Which excitation classes a density-matrix bound needs: borylphosphaethyne (H₂BCP), (6e, 6o)

The model geometry is planar C2v, with these bond lengths in Å: C–P 1.56; B–C 1.51; each B–H 1.20. Angles: P–C–B 180°, H1–B–C 120°. H is the Coulomb Hamiltonian of 6 electrons in the 6 natural orbitals of a ¹A₁ CASSCF/def2-SVP solution, with 11 inner orbitals (8 a₁, 1 b₁, 2 b₂) kept full. This finite model is defined by its integrals in double precision, and its lower bounds say nothing about the continuum.

Orbitals (C2v labels; main atomic weights):
1 (a₁): σ(C–P); P 3p 45%, C 2p 32%
2 (b₁): π(C–P); C 2p 51%, P 3p 43%
3 (b₂): in-plane π(C–P); P 3p 53%, C 2p 45%
4 (b₂): in-plane π*(C–P); C 2p 52%, P 3p 46%
5 (b₁): π*(C–P); P 3p 55%, C 2p 42%
6 (a₁): σ*(C–P); P 3p 42%, C 2s 27%, C 2p 16%

The determinant Φ with occupations |222000⟩ lies at −404.2318 hartree. E is H's lowest singlet eigenvalue, in millihartree (mEh) from there, and −E will be called the correlation energy. If operators are sorted by whether each index is filled or empty in Φ, which classes tighten the lower bound?

Energy bounds are rounded outwards (lower ones down, upper ones up). The gaps and percentages that follow come from the printed numbers.

⟨H⟩ is linear in the one- and two-electron density matrices (the moments), so its minimum under conditions that every state obeys is a lower bound, here certified in interval arithmetic. The minimizing moments are called the optimum. With annihilators a, occupations n = a†a and their total N, ⟨B†B⟩ ≥ 0 for any linear combination B of monomials aa (D), a†a† (Q) or a†a (G). For aaa (T1) or a†aa (T2), the three-electron terms cancel in ⟨B†B + BB†⟩ ≥ 0. The moments are spin-invariant, and obey the sum rules ⟨X(N − 6)⟩ = ⟨XS_z⟩ = 0 for X = 1 or a†a.

Full CI (55 ¹A₁ functions) gives a state Ψ with the leading weights |222000⟩ 0.916, |211110⟩ 0.022, |220200⟩ 0.020, |202020⟩ 0.020, |121101⟩ 0.0074, |112011⟩ 0.0068 and occupations 1.977, 1.924, 1.923, 0.077, 0.076, 0.023. Ψ proves E ≤ −99.288 and is numerically exact, so a lower bound's gap to that is its own slack. DQG gives E ≥ −103.73 in 0.04 s, a gap of 4.442 mEh, or 4.5% of the correlation energy.

Write o for an annihilator on the filled orbitals 1, 2 and 3, and v for one on the empty 4, 5 and 6. The column Φ has ⟨B†B⟩, or ⟨B†B + BB†⟩, in Φ for a monomial B on distinct spin orbitals. Moments are uncertified. Barring one class of monomials from the B of DQG gives:
class | monomials | Φ | E ≥ without it | factor on the gap
oo (D) | C(6,2) = 15 | 1 | −107.69 | ×1.89
ov (D) | 6×6 = 36 | 0 | −104.00 | ×1.06
vv (D) | C(6,2) = 15 | 0 | −107.69 | ×1.89
o†o† (Q) | C(6,2) = 15 | 0 | −107.14 | ×1.77
o†v† (Q) | 6×6 = 36 | 0 | −104.06 | ×1.07
v†v† (Q) | C(6,2) = 15 | 1 | −107.14 | ×1.77
o†o (G) | 6×6 = 36 | 0 | −111.09 | ×2.66
o†v (G) | 6×6 = 36 | 0 | −557 | ×103
v†o (G) | 6×6 = 36 | 1 | −556 | ×103
v†v (G) | 6×6 = 36 | 0 | −110.86 | ×2.61

Without vv, the optimum violates D, for example on orbitals 2 [π(C–P)] and 5 [π*(C–P)]. Take B₁ = a₂↓a₂↑ and B₂ = a₅↓a₅↑.
rounded mean of | Ψ | optimum
B₁†B₁ = n₂↑n₂↓ | 0.947 | 0.947
B₂†B₂ = n₅↑n₅↓ | 0.023 | 0.022
B₁†B₂ = a†₂↑a†₂↓a₅↓a₅↑ | −0.143 | −0.164
In the last column the cross term's size exceeds the Cauchy–Schwarz limit √(0.947×0.022) = 0.144. For B = B₁ + 5B₂, ⟨B†B⟩ = 0.947 + 25×0.022 − 10×0.164 = −0.143, against 0.092 in Ψ.

Without v†v†, the optimum violates Q, for example on orbitals 2 [π(C–P)] and 5 [π*(C–P)]. Take B₁ = a†₅↑a†₅↓ and B₂ = a†₂↑a†₂↓.
rounded mean of | Ψ | optimum
B₁†B₁ = (1−n₅↑)(1−n₅↓) = 1 − n₅↑ − n₅↓ + n₅↑n₅↓ | 0.947 | 0.947
B₂†B₂ = (1−n₂↑)(1−n₂↓) = 1 − n₂↑ − n₂↓ + n₂↑n₂↓ | 0.023 | 0.022
B₁†B₂ = a₅↓a₅↑a†₂↑a†₂↓ = a†₂↑a†₂↓a₅↓a₅↑ | −0.143 | −0.162
In the last column the cross term's size exceeds the Cauchy–Schwarz limit √(0.947×0.022) = 0.144. For B = B₁ + 5B₂, ⟨B†B⟩ = 0.947 + 25×0.022 − 10×0.162 = −0.123, against 0.092 in Ψ.

Without o†v, the optimum violates G, for example on orbitals 2 [π(C–P)], 3 [in-plane π(C–P)], 4 [in-plane π*(C–P)] and 5 [π*(C–P)]. Take B₁ = a†₅↓a₂↓, B₂ = a†₄↑a₃↑ and B₃ = a†₂↑a₅↑.
rounded mean of | Ψ | optimum
B₁†B₁ = n₂↓(1−n₅↓) = n₂↓ − n₂↓n₅↓ | 0.960 | 0.857
B₂†B₂ = n₃↑(1−n₄↑) = n₃↑ − n₃↑n₄↑ | 0.959 | 0.856
B₃†B₃ = (1−n₂↑)n₅↑ = n₅↑ − n₂↑n₅↑ | 0.035 | 0.143
B₁†B₂ = a†₂↓a₅↓a†₄↑a₃↑ = −a†₂↓a†₄↑a₅↓a₃↑ | −0.017 | 0.000
B₁†B₃ = a†₂↓a₅↓a†₂↑a₅↑ = a†₂↑a†₂↓a₅↓a₅↑ | −0.143 | −0.350
B₂†B₃ = a†₃↑a₄↑a†₂↑a₅↑ = −a†₂↑a†₃↑a₅↑a₄↑ | 0.050 | 0.349
For B = B₁ − B₂ + 2B₃, the last column gives ⟨B†B⟩ = 0.857 + 0.856 + 4×0.143 − 2×0.000 − 4×0.350 − 4×0.349 = −0.511, against 1.321 in Ψ.

Now add one three-index class to DQG. An eigenvalue is the least value of a condition's mean square over B with coefficients of norm 1, here at the DQG optimum (– if above −10⁻⁵).
class | monomials | Φ | eigenvalue | E ≥ | gap closed
ooo (T1) | C(6,3) = 20 | 1 | – | −103.73 | 0%
oov (T1) | C(6,2)×6 = 90 | 0 | −0.0045 | −102.55 | 27%
ovv (T1) | 6×C(6,2) = 90 | 0 | −0.0043 | −102.69 | 23%
vvv (T1) | C(6,3) = 20 | 1 | – | −103.73 | 0%
o†oo (T2) | 6×C(6,2) = 90 | 0 | – | −103.73 | 0%
o†ov (T2) | 6×6×6 = 216 | 0 | −0.0039 | −102.42 | 29%
o†vv (T2) | 6×C(6,2) = 90 | 1 | – | −103.73 | 0%
v†oo (T2) | 6×C(6,2) = 90 | 1 | – | −103.73 | 0%
v†ov (T2) | 6×6×6 = 216 | 0 | −0.0038 | −102.38 | 30%
v†vv (T2) | 6×C(6,2) = 90 | 0 | – | −103.73 | 0%

Within v†ov, the DQG optimum violates T2, for example on orbitals 1 [σ(C–P)], 3 [in-plane π(C–P)], 4 [in-plane π*(C–P)] and 6 [σ*(C–P)]. Take B₁ = a†₆↓a₆↑a₃↑ and B₂ = a†₄↓a₆↑a₁↑ (braces are anticommutators).
rounded mean of | Ψ | DQG
{B₁†, B₁} = n₃↑n₆↑(1−n₆↓) + (1−n₃↑)(1−n₆↑)n₆↓ = n₆↓ + n₃↑n₆↑ − n₃↑n₆↓ − n₆↑n₆↓ | 0.0092 | 0.0087
{B₂†, B₂} = n₁↑(1−n₄↓)n₆↑ + (1−n₁↑)n₄↓(1−n₆↑) | 0.0013 | −0.0004
{B₁†, B₂} = −[n₆↑ + (1−n₆↑)]a†₃↑a†₄↓a₆↓a₁↑ = −a†₃↑a†₄↓a₆↓a₁↑ | −0.0018 | −0.0040
The last column's −0.0004 for B₂ is already impossible, and the cross term makes it worse. For B = B₁ + 2B₂, ⟨B†B + BB†⟩ = 0.0087 − 4×0.0004 − 4×0.0040 = −0.0089, against 0.0072 in Ψ. Alone, this 2×2 block gives E ≥ −103.70, closing 0.7% of the gap.

Two classes in the same B also bring their cross terms. The best six of the 21 pairs within T1 or T2:
pair | their separate shares | E ≥ | gap closed
o†ov with v†vv | 29% and 0% | −101.99 | 39%
o†oo with v†ov | 0% and 30% | −102.09 | 37%
o†ov with v†ov | 29% and 30% | −102.11 | 36%
o†vv with v†ov | 0% and 30% | −102.18 | 35%
o†ov with v†oo | 29% and 0% | −102.32 | 32%
v†ov with v†vv | 30% and 0% | −102.33 | 32%

Across o†ov and v†vv, the DQG optimum violates T2, for example on orbitals 1 [σ(C–P)], 2 [π(C–P)], 3 [in-plane π(C–P)], 4 [in-plane π*(C–P)], 5 [π*(C–P)] and 6 [σ*(C–P)]. Take B₁ = a†₅↓a₄↓a₄↑, B₂ = a†₂↓a₄↓a₃↑ and B₃ = a†₂↓a₆↓a₁↑, with {B₁†, B₃} = 0.
rounded mean of | Ψ | DQG
{B₁†, B₁} = n₄↑n₄↓(1−n₅↓) + (1−n₄↑)(1−n₄↓)n₅↓ = n₅↓ + n₄↑n₄↓ − n₄↑n₅↓ − n₄↓n₅↓ | 0.0448 | 0.0510
{B₂†, B₂} = (1−n₂↓)n₃↑n₄↓ + n₂↓(1−n₃↑)(1−n₄↓) | 0.0092 | 0.0053
{B₃†, B₃} = n₁↑(1−n₂↓)n₆↓ + (1−n₁↑)n₂↓(1−n₆↓) | 0.0060 | 0.0051
{B₁†, B₂} = [n₄↓ + (1−n₄↓)]a†₂↓a†₄↑a₅↓a₃↑ = a†₂↓a†₄↑a₅↓a₃↑ | 0.0166 | 0.0173
{B₂†, B₃} = [(1−n₂↓) + n₂↓]a†₃↑a†₄↓a₆↓a₁↑ = a†₃↑a†₄↓a₆↓a₁↑ | 0.0018 | 0.0040
For B = B₁ − 3B₂ + 2B₃, the last column gives ⟨B†B + BB†⟩ = 0.0510 + 9×0.0053 + 4×0.0051 − 6×0.0173 − 12×0.0040 = −0.0327, against 0.0304 in Ψ. Alone, this 3×3 block gives E ≥ −103.62, closing 2.5% of the gap.

Across o†oo and v†ov, the DQG optimum violates T2, for example on orbitals 1 [σ(C–P)], 3 [in-plane π(C–P)], 4 [in-plane π*(C–P)] and 6 [σ*(C–P)]. Take B₁ = a†₁↓a₃↑a₁↑ and B₂ = a†₄↓a₆↑a₁↑.
rounded mean of | Ψ | DQG
{B₁†, B₁} = n₁↑(1−n₁↓)n₃↑ + (1−n₁↑)n₁↓(1−n₃↑) = n₁↓ − n₁↑n₁↓ + n₁↑n₃↑ − n₁↓n₃↑ | 0.0056 | 0.0053
{B₂†, B₂} = n₁↑(1−n₄↓)n₆↑ + (1−n₁↑)n₄↓(1−n₆↑) | 0.0013 | −0.0004
{B₁†, B₂} = [n₁↑ + (1−n₁↑)]a†₃↑a†₄↓a₆↑a₁↓ = a†₃↑a†₄↓a₆↑a₁↓ | −0.0011 | −0.0029
The last column's −0.0004 for B₂ is already impossible, and the cross term makes it worse. For B = B₁ + 2B₂, ⟨B†B + BB†⟩ = 0.0053 − 4×0.0004 − 4×0.0029 = −0.0079, against 0.0064 in Ψ. Alone, this 2×2 block gives E ≥ −103.71, closing 0.5% of the gap.

From the best pair, classes are added according to the eigenvalue that they expose at the last optimum.
added | eigenvalue | spin-adapted operators | E ≥ | gap over −E | DQG gap closed | seconds
o†ov, v†vv | −0.0053 | 117 | −101.99 | 2.7% | 39% | 0.06
v†oo | −0.0014 | 153 | −101.014 | 1.7% | 61% | 0.07
v†ov | −0.0022 | 234 | −100.458 | 1.2% | 74% | 0.1
o†oo | −0.00053 | 270 | −100.261 | 0.98% | 78% | 0.1
o†vv | −0.00015 | 306 | −100.081 | 0.80% | 82% | 0.2
ooo, oov, ovv, vvv | not calculated | 396 | −100.081 | 0.80% | 82% | 0.2

With 30% of the operators, o†ov and v†vv bring 48% of what all of T1 and T2 bring.